Positive operators on two qubits: is AB + BA ≥ 0?

X, Y, Z are Pauli matrices, and a string is a product of them. Show that A and B are nonnegative, and decide whether AB + BA ≥ 0, as it would be for numbers.
  (a) A = 3 + Z₁ − 2Y₁Y₂; B = 6 − 2X₁ − 2X₁X₂ − 3Y₁Y₂
  (b) A = 2 − Z₁ + Y₁Y₂; B = 6 + 4X₁ − X₁X₂ + 2Y₁Y₂
  (c) A = 5 + Z₁ + 4Y₁Y₂; B = 3 − X₁ − X₁X₂ − Y₁Y₂
  (d) A = 3 − 2Z₁ − Y₁Y₂; B = 4 + X₁ − X₁X₂ − 2Y₁Y₂

Bounds are rounded outwards (lower ones down, upper ones up).

(a) A sum Σ aP of mutually anticommuting strings squares to Σ a², so it is at least −√(Σ a²). Splitting the terms into such groups,
  Z₁ − 2Y₁Y₂ ≥ −√(1 + 4) = −√5
and A ≥ 3 − √5 ≥ 0.76. Likewise
  −2X₁ − 3Y₁Y₂ ≥ −√(4 + 9) = −√13
  −2X₁X₂ ≥ −2
and B ≥ 4 − √13 ≥ 0.39. If A and B commuted, that would settle it. But AB − BA = −4iY₁ − 4iY₁X₂ + 6iX₁Y₂ − 8iZ₁Y₂.

Anticommuting pairs drop out of the symmetric product: AB + BA = 48 + 12Z₁ − 8Z₁Z₂ − 42Y₁Y₂ − 12X₁ − 12X₁X₂. The question is whether M = AB + BA = 48 + 2H is nonnegative, where H = 6Z₁ − 4Z₁Z₂ − 21Y₁Y₂ − 6X₁ − 6X₁X₂.

Take the state (unnormalized, with Z = 1 on ↑):
  |↑↑⟩ + 5|↑↓⟩ + 6|↓↑⟩ + |↓↓⟩ on sites 1 and 2, with ⟨X₁⟩ = 22/63, ⟨Z₁⟩ = −11/63, ⟨X₁X₂⟩ = 62/63, ⟨Y₁Y₂⟩ = 58/63, ⟨Z₁Z₂⟩ = −59/63
This gives ⟨H⟩ = 6·(−11/63) − 4·(−59/63) − 21·(58/63) − 6·(22/63) − 6·(62/63) = −1552/63 ≤ −24.6349. Then ⟨M⟩ = 48 + 2·(−1552/63) = −80/63 ≤ −1.2698, so the inequality is false. M's least eigenvalue (uncertified) is about −1.376.

(b) Grouping the terms,
  −Z₁ + Y₁Y₂ ≥ −√(1 + 1) = −√2
and A ≥ 2 − √2 ≥ 0.58. Likewise
  4X₁ + 2Y₁Y₂ ≥ −√(16 + 4) = −2√5
  −X₁X₂ ≥ −1
and B ≥ 5 − 2√5 ≥ 0.52. But AB − BA = −8iY₁ + 2iY₁X₂ + 4iX₁Y₂ − 8iZ₁Y₂.

Now AB + BA = 28 − 12Z₁ + 2Z₁Z₂ + 20Y₁Y₂ + 16X₁ − 4X₁X₂. The question is whether M = AB + BA = 28 + 2H is nonnegative, where H = −6Z₁ + Z₁Z₂ + 10Y₁Y₂ + 8X₁ − 2X₁X₂.

Take the state:
  4|↑↑⟩ − 2|↑↓⟩ − |↓↑⟩ + 3|↓↓⟩ on sites 1 and 2, with ⟨X₁⟩ = ⟨Y₁Y₂⟩ = −2/3, ⟨Z₁⟩ = 1/3, ⟨X₁X₂⟩ = 14/15, ⟨Z₁Z₂⟩ = 2/3
This gives ⟨H⟩ = −6·(1/3) + 2/3 + 10·(−2/3) + 8·(−2/3) − 2·(14/15) = −76/5 = −15.2. Then ⟨M⟩ = 28 + 2·(−15.2) = −2.4, so the inequality is false. M's least eigenvalue is about −2.483.

(c) Grouping the terms,
  Z₁ + 4Y₁Y₂ ≥ −√(1 + 16) = −√17
and A ≥ 5 − √17 ≥ 0.87. Likewise
  −X₁ − Y₁Y₂ ≥ −√(1 + 1) = −√2
  −X₁X₂ ≥ −1
and B ≥ 2 − √2 ≥ 0.58. But AB − BA = −2iY₁ − 2iY₁X₂ + 2iX₁Y₂ + 8iZ₁Y₂.

Now AB + BA = 22 + 6Z₁ + 8Z₁Z₂ + 14Y₁Y₂ − 10X₁ − 10X₁X₂. The question is whether M = AB + BA = 22 + 2H is nonnegative, where H = 3Z₁ + 4Z₁Z₂ + 7Y₁Y₂ − 5X₁ − 5X₁X₂.

Take the state:
  3|↑↑⟩ + |↑↓⟩ + 3|↓↑⟩ + 3|↓↓⟩ on sites 1 and 2, with ⟨X₁⟩ = ⟨X₁X₂⟩ = 6/7, ⟨Z₁⟩ = −2/7, ⟨Y₁Y₂⟩ = −3/7, ⟨Z₁Z₂⟩ = 2/7
This gives ⟨H⟩ = 3·(−2/7) + 4·(2/7) + 7·(−3/7) − 5·(6/7) − 5·(6/7) = −79/7 ≤ −11.2857. Then ⟨M⟩ = 22 + 2·(−79/7) = −4/7 ≤ −0.5714, so the inequality is false. M's least eigenvalue is about −0.665.

(d) Grouping the terms,
  −2Z₁ − Y₁Y₂ ≥ −√(4 + 1) = −√5
and A ≥ 3 − √5 ≥ 0.76. Likewise
  X₁ − 2Y₁Y₂ ≥ −√(1 + 4) = −√5
  −X₁X₂ ≥ −1
and B ≥ 3 − √5 ≥ 0.76. But AB − BA = −4iY₁ + 4iY₁X₂ − 8iX₁Y₂ + 2iZ₁Y₂.

Now AB + BA = 28 − 16Z₁ − 2Z₁Z₂ − 20Y₁Y₂ + 6X₁ − 6X₁X₂. The question is whether M = AB + BA = 28 + 2H is nonnegative, where H = −8Z₁ − Z₁Z₂ − 10Y₁Y₂ + 3X₁ − 3X₁X₂.

Take the state:
  2|↑↑⟩ − 7|↑↓⟩ − 4|↓↑⟩ on sites 1 and 2, with ⟨X₁⟩ = −16/69, ⟨Z₁⟩ = 37/69, ⟨X₁X₂⟩ = ⟨Y₁Y₂⟩ = 56/69, ⟨Z₁Z₂⟩ = −61/69
This gives ⟨H⟩ = −8·(37/69) + 61/69 − 10·(56/69) + 3·(−16/69) − 3·(56/69) = −337/23 ≤ −14.6521. Then ⟨M⟩ = 28 + 2·(−337/23) = −30/23 ≤ −1.3043, so the inequality is false. M's least eigenvalue is about −1.394.